The transverse-field Ising model on a ring of 8 with a dangling site on each vertex, at Γ = 1

With Pauli matrices on 16 sites, H = C − Γ Σ Xᵢ and C = Σ J ZᵢZⱼ over 16 bonds:
J = 2 on 1–8, 4–5
J = 1 on 1–2, 2–10, 3–4, 3–11, 5–6, 6–14, 7–8, 7–15
J = −1 on 1–9, 2–3, 4–12, 5–13, 6–7, 8–16
Bound the lowest energy E₀.

Bounds are rounded outwards (lower ones down, upper ones up), and the values g(b) are rounded down before they are summed. Errors come from the printed bounds.

C is least, −18, in 2 configurations, such as {1,4,6,7,9,10,11,12} down. So −18 − 16×1 = −34 ≤ E₀ ≤ −18. Give each site half of its bonds' energy, of size at most ½Σ|J|. Xᵢ anticommutes with that, so E₀ ≥ −8×√(1² + 0.5²) − 4×√(1² + 1.5²) − 4×√(1² + 2²) ≥ −25.100.

No off-diagonal element is positive, so E₀ ≥ min Hψ/ψ over configurations, for any ψ > 0 (Barta). Take ψ = r^(C/2) with r = 0.679. If flipping site i raises C by 2bᵢ, then Hψ/ψ = Σ g(bᵢ) with g(b) = −b/2 − 0.679ᵇ, which is at least −2.213 at b = 4, −1.814 at 3, −1.462 at 2, −1.179 at 1, −1 at 0, −0.973 at −1, −1.17 at −2, −1.695 at −3, −2.705 at −4. The worst configuration at 8 of the 19 values of C:
C | configurations | down spins of the worst | Hψ/ψ
−18 | 2 | {1,4,6,7,9,10,11,12} | 4g(4) + 4g(3) + 8g(1) ≥ −25.54
−16 | 16 | {1,4,6,7,9,10,12} | 4g(4) + 3g(3) + 8g(1) + g(−1) ≥ −24.699
−14 | 86 | {1,4,6,7,9,12} | 4g(4) + 2g(3) + 8g(1) + 2g(−1) ≥ −23.858
−6 | 5068 | {1,6,7,9,10,12,13} | 2g(4) + 3g(3) + 5g(1) + 4g(−1) + g(−2) + g(−4) ≥ −23.53
0 | 11,008 | {1,3…7,9,11} | 2g(4) + g(3) + 5g(1) + 5g(−1) + g(−3) + 2g(−4) ≥ −24.105
6 | 5068 | {1…8} | 8g(1) + 4g(−1) + 4g(−4) ≥ −24.144
16 | 16 | {1,2,7,8,10,12,13} | g(1) + 8g(−1) + 3g(−3) + 4g(−4) ≥ −24.868
18 | 2 | {1,2,7,8,10,12,13,15} | 8g(−1) + 4g(−3) + 4g(−4) ≥ −25.384
The other 11 values of C give at least −24.517, so Barta's bound is E₀ ≥ −25.54.

The eigenvector certifies −22.69498 ≤ E₀ ≤ −22.69497. It has mean X ≈ 0.55, and weight ≈ 0.19 on the 2 minima of C. Optimized Barta and Rayleigh bounds, with sizes counted after symmetry, and errors from that upper end relative to the 4.69497 that it gains below −18:
  log ψ ∝ C (1 parameter, 0.1 s): −25.521 (60%) and −21.732 (21%)
  a weight per bond (5 parameters, 0.2 s): −24.632 (41%) and −21.889 (17%)
  + ZᵢZⱼ at distance 2 (11 parameters, 0.4 s): −23.483 (17%) and −22.454 (5.1%)
  + all ZᵢZⱼ (36 parameters, 0.5 s): −23.110 (8.8%) and −22.611 (1.8%)
  + any function of each bᵢ (38 parameters, 1 s): −22.960 (5.6%) and −22.637 (1.2%)
Minimizing ⟨H⟩ subject only to ⟨O†O⟩ ≥ 0 needs no enumeration. It gives −23.144 (9.6%; 112 moments) with O spanned by 1 and single Paulis, −23.144 (9.6%; 198 moments) with bond ZZ too and −22.758 (1.3%; 1020 moments, 1 s) with all bond strings.

The two simple lower bounds at other fields, each retuned:
Γ | anticommutation ≥ | r | Barta ≥ | E₀ ≤
0.25 | −18.62 | 0.462 | −19.07 | −18.32
3 | −52.17 | 0.8526 | −52.25 | −49.86
10 | −161.34 | 0.9514 | −161.36 | −160.55